Lowest level of a polyomino of 14 squares with free and hard walls

A · · · ·
B · C · ·
D E F · ·
G H I J K
L · M · N

In the union of these 14 unit squares, a particle has the energy ∫|∇ψ|² + ∮αψ², so that ∂ψ/∂n + αψ = 0 on the boundary. Here α = ∞ (hard, ψ = 0) along the right of M; and α = 0 (free, or Neumann) on every other wall. Bound the lowest eigenvalue λ, in the continuum. Where is the coarse lower bound's slack?

Bounds are rounded outwards (lower ones down, upper ones up). Gaps come from the printed bounds.

Along a straight run of squares, the energy per unit probability is at least the lowest level of an interval with the same length and end coefficients.

direction | runs | length | α at the ends | level ≥
along x | A, B, C, L, N | 1 | 0, 0 | 0
along x | DEF | 3 | 0, 0 | 0
along x | GHIJK | 5 | 0, 0 | 0
along x | M | 1 | 0, ∞ | 2.4674
along y | ABDGL | 5 | 0, 0 | 0
along y | CFIM | 4 | 0, 0 | 0
along y | EH, KN | 2 | 0, 0 | 0
along y | J | 1 | 0, 0 | 0

No square's two runs are cheaper than A's, so slicing gives only λ ≥ 0.

From above, try a piecewise bilinear ψ with these corner values:

19 19  ·  ·  ·  ·
18 18 12 12  ·  ·
16 15 11 11  ·  ·
15 13 10  7  4  5
14 13  6  0  5  5
14 15  2  0  5  5

Summed over A to N, ∫|∇ψ|² = (6 + 40 + 6 + 28 + 88 + 60 + 16 + 190 + 312 + 124 + 4 + 10 + 136 + 0)/6 = 170 and ∫ψ² = (12324 + 10120 + 4764 + 7846 + 5446 + 3450 + 6814 + 4060 + 1344 + 622 + 814 + 7060 + 208 + 900)/36 = 1827. So λ ≤ 170/1827 ≤ 0.09305.

Hersch's method gives each shared edge its own number p, and adds p∫ψ² over that edge to the energy on one side and −p∫ψ² on the other, which changes nothing in total. Each square then separates into intervals with these Robin coefficients at their ends (α at walls), and λ is at least the lowest square's level. The table gives each interval's two coefficients and its ground state, with rounded constants and coordinates measured within the square, and adds up the exact levels, each rounded down.

square | x ends: ground state | y ends: ground state | level ≥
A | (0, 0): 1 | (0.05, 0): cos(0.222(1−y)) | 0.0491
B | (0, 0): 1 | (0.11, −0.05): cos(0.231y − 0.44) | 0.0534
C | (0, 0): 1 | (0.05, 0): cos(0.222(1−y)) | 0.0491
D | (0, 0.13): cos(0.353x) | (0.04, −0.11): cosh(0.276y + 0.15) | 0.1245 − 0.0762 = 0.0483
E | (−0.13, 0.07): cosh(0.266(1−x) + 0.27) | (0.12, 0): cos(0.340(1−y)) | −0.0706 + 0.1153 = 0.0447
F | (−0.07, 0): cosh(0.268(1−x)) | (0.19, −0.05): cos(0.353y − 0.49) | −0.0717 + 0.1246 = 0.0529
G | (0, 0.15): cos(0.378x) | (−0.05, −0.04): cosh(0.301(1−y) − 0.13) | 0.1427 − 0.0908 = 0.0519
H | (−0.15, 0.4): cos(0.419x + 0.34) | (0, −0.12): cosh(0.353y) | 0.1752 − 0.1250 = 0.0502
I | (−0.4, −0.18): cosh(0.790(1−x) − 0.23) | (1.42, −0.19): sin(0.820y + 0.52) | −0.6239 + 0.6716 = 0.0477
J | (0.18, −0.11): cos(0.221x − 0.68) | (0, 0): 1 | 0.0490
K | (0.11, 0): cos(0.326(1−x)) | (−0.05, 0): cosh(0.225(1−y)) | 0.1060 − 0.0509 = 0.0551
L | (0, 0): 1 | (0, 0.05): cos(0.222y) | 0.0491
M | (0, ∞): cos(πx/2) | (0, −1.42): cosh(1.55y) | 2.4674 − 2.4122 = 0.0552
N | (0, 0): 1 | (0, 0.05): cos(0.222y) | 0.0491

Hence λ ≥ 0.0447, set by E. Subdividing tightens this. Each row below uses the optimal p on its grid for the lower bound, and Rayleigh–Ritz with piecewise biquadratic functions for the upper one. Graded parts grow as 1:3:5:… from both ends.

parts per side | numbers p | functions | lower | upper | gap/upper | time
1 | 15 | 80 | 0.0501 | 0.0786 | 36% | 10 ms
2 equal | 86 | 272 | 0.0563 | 0.0747 | 25% | 20 ms
4 graded | 396 | 992 | 0.0632 | 0.0713 | 11% | 50 ms
8 graded | 1688 | 3776 | 0.0666 | 0.0700 | 4.9% | 0.2 s
16 graded | 6960 | 14720 | 0.0680 | 0.0695 | 2.2% | 0.9 s

With undivided squares, the best p makes all 14 levels equal, and their Lagrange multipliers act as probabilities. On the best trial state the 14 inequalities have a total slack of 0.0695 − 0.0501 ≈ 0.019. The shares, uncertified, are:

square | multiplier | trial probability | slack
A | 12.5% | 15.7% | 0.1%
B | 11.3% | 13.6% | 1.4%
D | 9.5% | 10.8% | 0.6%
L | 9.4% | 10.2% | 0.7%
G | 8.9% | 9.6% | 0.5%
E | 7.8% | 8.1% | 3.6%
C | 7.6% | 7.1% | 0.2%
H | 6.5% | 6.5% | 8.9%
F | 6.7% | 5.9% | 5.2%
N | 5.7% | 3.4% | 0.1%
K | 5.3% | 3.2% | 0.1%
I | 3.8% | 3.0% | 33.7%
J | 4.4% | 2.5% | 34.6%
M | 0.6% | 0.4% | 10.3%